A four-state model of the dipole moment μ_z of triplet VN, bounded by hand

VN has a bond of 1.54 Å, with z pointing from V to N. Take the Coulomb Hamiltonian Ĥ of 8 electrons (22 more are frozen) in 8 orbitals: 8σ² 3π⁴ 1δ¹ 9σ¹ of Hartree–Fock (ROHF) in def2-TZVP, and the lowest 3 of the 4 virtual combinations closest to the MINAO space. A is the dipole moment μ_z, Σqz over all charges q, about the centre of nuclear charge (in D).

Keep only the ROHF determinant Φ and the normalized parts 3π² → 4π² of ĤΦ, 3π → 4π of AΦ and 8σ 3π → 9σ 4π of ĤΦ. In that order, rounding defines a finite model. With rows separated by semicolons, the energy above Φ's, in 0.01 Eh, is
H = [0, 29, 0, 6; 29, 117, 29, 7; 0, 29, 64, 3; 6, 7, 3, 84],
and A = −4.047 + 0.1B, with
B = [0, 0, 62, 0; 0, 70, 75, 0; 62, 75, 35, 3; 0, 0, 3, 107].
Enclose ⟨B⟩ in the lowest eigenvector ψ of H, whose eigenvalue is E₀. Bounds are rounded outwards.

The bounds on s² and 2sΔ, and the second proof's energy U, are rounded up before they are used. Widths and the percentage come from the printed numbers.

Without its first row and column, H has Gershgorin discs that start at 117 − 29 − 7 = 81, 64 − 29 − 3 = 32 and 84 − 7 − 3 = 74. By interlacing, its second eigenvalue is at least β = 32. The discs of B give −105 ≤ B ≤ 175. A trial vector with mean energy U and variance σ² is within an angle of ψ whose sine s obeys s² ≤ σ²/(σ² + (β − U)²). If B has mean b and variance Δ² in it, splitting ψ along and across it gives b − 2sΔ − s²(b + 105) ≤ ⟨B⟩ ≤ b + 2sΔ + s²(175 − b).

Φ itself has U = b = 0, σ² = 29² + 6² = 877 and Δ² = 62² = 3844. So s² ≤ 877/(877 + 32²) ≈ 0.462, 2sΔ ≤ 84.3, and ⟨B⟩ lies in [−133, 166].

First-order perturbation theory gives (1, −29/117, 0/64, −6/84), and 20 times that rounds to v = (20, −5, 0, −1). Then v·v = 426, Hv = (−151, −12, −148, 1) and Bv = (0, −350, 862, −107), so U = −2961/426 ≈ −6.9507, σ² = 44850/426 − U² ≈ 56.969, b = 1857/426 ≈ 4.359 and Δ² = 876993/426 − b² ≈ 2040. So s² ≤ 56.969/(56.969 + 38.951²) ≈ 0.0362, 2sΔ ≤ 17.2, and ⟨B⟩ lies in [−17, 28].

Correcting each entry but the first by its residual over H_ii − U gives (20, −5 + 46.8/124, 148/71, −1 + 6/91), and 5 times that rounds to v = (100, −23, 10, −5). Then v·v = 10654, Hv = (−697, 464, −42, 49) and Bv = (620, −860, 4810, −505), so U = −81037/10654 ≈ −7.60625, σ² = 705270/10654 − U² ≈ 8.3426, b = 132405/10654 ≈ 12.428 and Δ² = 24515125/10654 − b² ≈ 2147. So s² ≤ 8.3426/(8.3426 + 39.606²) ≈ 0.00530, 2sΔ ≤ 6.75, and ⟨B⟩ lies in [5, 21].

A second proof needs no gap. If H + λB − L is positive, its mean in ψ gives λ⟨B⟩ ≥ L − E₀ ≥ L − U, with U = −7.606 from the last v. Each L is just under the lowest eigenvalue of H + λB, found numerically, at the best of 12 round λ of each sign. For λ = 0.05 and L = −7.096 that matrix is [7.096, 29, 3.1, 6; 29, 127.596, 32.75, 7; 3.1, 32.75, 72.846, 3.15; 6, 7, 3.15, 96.446]. Eliminating from the last row up, exactly but shown rounded, leaves [6.7227, 28.5645, 2.904; 28.5645, 127.0879, 32.5214; 2.904, 32.5214, 72.7431], then [6.6068, 27.2662; 27.2662, 112.5486], and finally 6.6068 − 27.2662²/112.5486 ≈ 0.001. All pivots are positive, so ⟨B⟩ ≥ (−7.096 + 7.606)/0.05 = 10.2.

For λ = −0.05 and L = −8.404 that matrix is [8.404, 29, −3.1, 6; 29, 121.904, 25.25, 7; −3.1, 25.25, 70.654, 2.85; 6, 7, 2.85, 87.054]. Eliminating from the last row up, exactly but shown rounded, leaves [7.9905, 28.5175, −3.2964; 28.5175, 121.3411, 25.0208; −3.2964, 25.0208, 70.5607], then [7.8365, 29.6865; 29.6865, 112.4687], and finally 7.8365 − 29.6865²/112.4687 ≈ 0.0006. All pivots are positive, so ⟨B⟩ ≤ (−8.404 + 7.606)/(−0.05) = 15.96.

The second proof's interval is 2.8 times narrower than the first proof's best. Together they put ⟨B⟩ in [10.2, 15.96], and this model's ⟨A⟩ in [−3.027, −2.451] D. Diagonalization (uncertified) gives E₀ = −7.670, a second eigenvalue of 53.4 against β = 32, and ⟨B⟩ = 13.127, of whose size the width is 44%. With all ³A₁ states of these orbitals, ⟨A⟩ would be −2.98; the bounds cover neither the truncation nor the rounding.